Temple's bound for an excited level of Li₄H₄¹⁵⁺ as a piece of the square lattice

Nuclei 1–8, of charges 3, 1, 1, 3, 3, 1, 1, 3, are fixed in the xy plane at (0,1), (1,1), (1,2), (1,3), (2,0), (2,1), (2,2) and (3,2). An electron in ℝ³, at distances r₁, …, r₈ from them, has H = −½Δ − 3/r₁ − 1/r₂ − 1/r₃ − 3/r₄ − 3/r₅ − 1/r₆ − 1/r₇ − 3/r₈ in atomic units. We enclose the lowest level E that transforms like xy under C₄h, about the centroid, from a trial function's mean ⟨H⟩ and variance σ².

Bounds are rounded outwards (lower ones down, upper ones up), and gaps come from the printed numbers. Each basis's ⟨H⟩ and Eckart's numerator are rounded up, and ρ and Eckart's denominator down.

The point group C₄h makes the sites within {1,4,5,8} and {2,3,6,7} equivalent. The distances, which the sums use unrounded, are
site | to 1 | to 2 | to 3 | to 4 | to 5 | to 6 | to 7 | to 8 | others' charge/distance, summed
1 | 0 | 1 | 1.41 | 2.24 | 2.24 | 2 | 2.24 | 3.16 | 6.29
2 | 1 | 0 | 1 | 2 | 1.41 | 1 | 1.41 | 2.24 | 10.7

All trial functions below have E's symmetry. If ρ is at most the next level of that symmetry, then ⟨(H−E)(H−ρ)⟩ ≥ 0, so E ≥ ⟨H⟩ − σ²/(ρ − ⟨H⟩) once ⟨H⟩ < ρ. Birman–Schwinger with N Sturmian shells on each of the 8 sites and a bounded tail certifies these floors under the first three such levels:
N | lowest | second | third | time
2 | −26.9 | −18.0 | −17.1 | 30 ms
4 | −15.9 | −9.61 | −9.20 | 30 ms
6 | −12.6 | −8.10 | −7.26 | 60 ms
8 | −11.5 | −7.93 | −6.53 | 0.2 s
12 | −11.0 | −7.90 | −6.23 | 0.8 s
15 | −10.91 | −7.890 | −6.196 | 3.5 s
So take ρ = −7.89.

As a first trial function u, add up
3e^(−rᵢ²) + 10e^(−5rᵢ²) + 7e^(−30rᵢ²) for i = 1,8, and its negative for i = 4,5;
e^(−rᵢ²) + e^(−5rᵢ²) for i = 2,7, and its negative for i = 3,6.
With T = −½Δ and V = T − H, normalized u has ⟨T⟩ = 4.76, ⟨V⟩ = 15.38, ‖Tu‖² = 76.6, 2⟨Tu,Vu⟩ = 256.1 and ⟨V²⟩ = 311.9. So ⟨H⟩ is in [−10.63, −10.62] and σ² = ‖Hu‖² − ⟨H⟩² ≈ 76.6 − 256.1 + 311.9 − 112.8, from unrounded integrals, is at most 19.6, which gives E ≥ −10.63 − 19.6/2.73 ≥ −17.9.

Now give each site Gaussians with exponents 0.1×2.5ʲ, j = 0–32 for s, 0–16 for p, 0–7 for d and 2–5 for f, and keep their combinations of that symmetry; the interval integrals take 46 s. Temple uses the Ritz vector, and Lehmann's bound is Temple's maximized over the basis, which grows in j or in angular momentum, whichever gives the smaller σ². The split is the percentage of σ² within 0.04 of a site, from 0.04 to 0.4, and beyond 0.4 (uncertified).
basis | size | ⟨H⟩ | σ² ≤ | split | Temple | Lehmann | its gap/(−E)
s, j≤4 | 10 | −10.34 | 23.5 | 41/51/8 | −20.0 | −16.7 | 59%
s, j≤7 | 16 | −10.71 | 15.4 | 85/12/3 | −16.2 | −14.3 | 33%
s, j≤11 | 24 | −10.71 | 3.47 | 84/4/12 | −12.0 | −11.8 | 10%
s, j≤16 | 34 | −10.719 | 0.871 | 36/16/48 | −11.03 | −11.01 | 2.7%
sp, j≤16 | 102 | −10.809 | 0.314 | 93/2/5 | −10.92 | −10.92 | 1.0%
sp, j≤21 | 112 | −10.8092 | 0.0524 | 60/12/28 | −10.828 | −10.826 | 0.16%
sp, j≤26 | 122 | −10.80923 | 0.0252 | 16/25/59 | −10.8179 | −10.8166 | 0.068%
spd, j≤26 | 170 | −10.81011 | 0.00492 | 64/9/27 | −10.8118 | −10.8116 | 0.014%
spd, j≤32 | 182 | −10.810116 | 0.00210 | 14/22/64 | −10.81084 | −10.81059 | 0.0044%
spdf, j≤32 | 214 | −10.810161 | 0.000398 | 52/13/35 | −10.81030 | −10.81030 | 0.0013%
In the last row Temple's bound is 0.000398/2.92 ≈ 0.00014 under ⟨H⟩, and beats the Sturmian floor −10.91.

Raising the top exponent from 232831 to 2.3×10⁷ divides σ² by 6.0 and lifts Temple's bound by 0.092, while the unrounded ⟨H⟩ moves by 4×10⁻⁸. A missing cusp costs variance in proportion to (charge × ψ)² at the site. The best ψ has |ψ| = 1.5 at {1,4,5,8} and |ψ| = 0.15 at {2,3,6,7}, which, counting every site, predicts shares of 100% and <1%; within 0.04 of the sites, the row sp, j≤16 has 100% and <1%.

Leaving out some of the 214 functions moves the two unrounded bounds as follows:
left out | ⟨H⟩ rises by | Lehmann falls by
j>11 | 4.5×10⁻⁵ | 0.68
exponents up to 0.25 | 3.2×10⁻⁷ | 6.6×10⁻⁷
p | 0.0021 | 0.021
d | 0.00051 | 0.0026
f | 4.5×10⁻⁵ | 0.00029
those on {1,4,5,8} | 0.71 | 4.3
those on {2,3,6,7} | 0.0034 | 0.012

The second level's floor from N = 2, −18.0, is under E itself and can't serve as ρ. With ρ = −9.61 from N = 4, Temple's last gap would be 0.00033 in place of 0.00014. Lehmann's method with two levels under ρ = −6.2 gives E ≥ −10.81025. Its floor for the second level of this symmetry, with the second Ritz value, puts that level in [−7.88674, −7.88656], which is [2.92342, 2.92369] above E. By Eckart's inequality, at most (⟨H⟩ − E)/(ρ − E) ≤ 8.9×10⁻⁵/2.92 ≤ 3.1×10⁻⁵ of the last Ritz vector's squared norm lies outside the true state. Altogether −10.81025 ≤ E ≤ −10.810161.